Density-matrix conditions for a seven-site cluster with eight bonds in the Hubbard model

The seven sites have one orbital each, and the eight bonds are 1–2–3–4–5, 6–7, 1–4, 2–5 and 4–6. The Hamiltonian is H = −t Σ hᵢⱼ + U Σ nᵢ↑nᵢ↓, where hᵢⱼ = Σσ (c†ᵢσ cⱼσ + h.c.) hops along a bond. Here t = 1 and U = 12, so energies are in units of t.

We bound E₀, the lowest energy of this finite lattice model with seven electrons and any spin, by minimizing ⟨H⟩ under conditions that every two-electron density matrix obeys. The dual solutions are verified in interval arithmetic.

Bounds are rounded outwards (lower ones down, upper ones up). Gaps, gains and their percentages come from the printed numbers.

The one-electron levels are ±2.578, ±1.164 and 0 (three times), so seven free electrons leave an open shell, with three in the three orbitals at 0. The best determinant found gives E₀ ≤ −1.304 and a Lanczos vector of spin 1/2 over 1225 determinants gives E₀ ≤ −1.683, a correlation energy of 0.379.

Averaged over spin rotations and the six permutations of the sites that preserve H, the one- and two-electron density matrices have 244 distinct entries, which fix ⟨H⟩ and are tied by ⟨Σnᵢ⟩ = 7 and ⟨c†c(Σnᵢ − 7)⟩ = 0. Condition D asks for ⟨A†A⟩ ≥ 0 for every combination A of products cc, which gives blocks of 28 singlet and 21 triplet pairs. Alone, it lets all 21 electron pairs take the ground state of two electrons with the one-body terms divided by 6. That energy is at least −0.6976 for a singlet and −0.6237 for a triplet, so E₀ ≥ 21×(−0.6976) = −14.6496. This puts 5.85 electrons in one orbital.

Q does the same for c†c†, and G for c†c less a constant, with 49 charge and 49 spin operators. T1 and T2 ask for ⟨A†A + AA†⟩ ≥ 0 with A made of ccc or of c†cc, in which three-electron terms cancel; T2 has 343 spin-½ and 147 spin-3/2 operators. Symmetry splits the blocks further.

conditions | largest block | seconds | E₀ ≥ | gap/correlation energy
DQ | 22 | 0.08 | −3.193 | 398%
DG | 37 | 0.2 | −1.986 | 80%
DQG | 37 | 0.1 | −1.974 | 77%
DQG + T1 | 76 | 0.5 | −1.837 | 41%
DQG + T2 terms within a bond | 42 | 0.2 | −1.955 | 72%
DQG + T2 terms on any two sites | 99 | 0.4 | −1.729 | 12%
DQG + T1 + T2 | 234 | 3.7 | −1.704 | 5.5%
DQG at Sᶻ = ½, without the spin average | 73 | 0.8 | −1.916 | 61%

The optima found violate the missing conditions by these lowest eigenvalues, for A with a unit vector of coefficients over distinct products of spin orbitals.

optimum | Q (singlet, triplet) | G (charge, spin) | T1 (spin ½, 3/2) | T2 (spin ½, 3/2)
D | −2.2, −2.2 | −4.3, −15 | −2.3, −2.3 | −15, −15
DQ | imposed | −0.91, −0.77 | −0.30, −0.19 | −0.92, −1.0
DG | −0.028, −0.0030 | imposed | −0.095, −0.060 | −0.14, −0.12
DQG | imposed | imposed | −0.079, −0.045 | −0.12, −0.11
DQG + T1 | imposed | imposed | imposed | −0.060, −0.064

A most violated T2 operator at the DQG optimum has 6%, 75% and 19% of its weight on one, two and three sites. Of the 0.270 that T1 and T2 gain together, T1 alone brings 51% and T2 within bonds 7%. Taking one block out of DQG lowers its unrounded bound by 0.265 for G's spin block, 0.087 for G's charge block, 0.012 for D's singlets and 0.012 for Q's singlets, and by under 0.001 for D's triplets or Q's triplets. Some of the uncertified optimal moments compare with the symmetry-averaged trial state's as follows.

moment | DQ | DQG | all five | trial state
⟨n₁↑n₁↓⟩ | 0.017 | 0.016 | 0.016 | 0.015
⟨n₂↑n₂↓⟩ | 0.021 | 0.022 | 0.023 | 0.023
⟨n₄↑n₄↓⟩ | 0.022 | 0.028 | 0.028 | 0.027
⟨n₆↑n₆↓⟩ | 0.023 | 0.020 | 0.019 | 0.018
⟨n₇↑n₇↓⟩ | 0.018 | 0.012 | 0.012 | 0.012
⟨h₁₂⟩ | 0.567 | 0.427 | 0.397 | 0.390
⟨h₁₄⟩ | 0.485 | 0.410 | 0.383 | 0.378
⟨h₄₆⟩ | 0.538 | 0.458 | 0.326 | 0.295
⟨h₆₇⟩ | 1.106 | 0.579 | 0.588 | 0.596
⟨S₁·S₂⟩ | −0.675 | −0.381 | −0.391 | −0.393
⟨S₁·S₄⟩ | −0.521 | −0.335 | −0.364 | −0.370
⟨S₄·S₆⟩ | −0.574 | −0.383 | −0.225 | −0.198
⟨S₆·S₇⟩ | −1.675 | −0.628 | −0.653 | −0.669
natural occupation 3 | 1.000 | 1.000 | 1.000 | 1.000
natural occupation 4 | 1.000 | 1.000 | 1.000 | 1.000
natural occupation 5 | 1.000 | 1.000 | 1.000 | 1.000

As the electron number N varies, the first three rungs give these lower bounds.

N | best determinant | trial spin | E₀ ≤ | DQ | DG | DQG | last gap/correlation energy
3 | −4.280 | 1/2 | −5.289 | −5.657 | −5.344 | −5.334 | 4.5%
4 | −4.091 | 0 | −4.898 | −6.060 | −5.370 | −5.327 | 53%
5 | −3.741 | 1/2 | −4.447 | −6.118 | −5.209 | −5.116 | 95%
6 | −2.789 | 1 | −3.264 | −5.501 | −4.526 | −4.372 | 233%
7 | −1.304 | 1/2 | −1.683 | −3.193 | −1.986 | −1.974 | 77%
8 | 9.211 | 1 | 8.736 | 6.499 | 4.860 | 7.628 | 233%
9 | 20.259 | 1/2 | 19.553 | 17.882 | 13.543 | 18.884 | 95%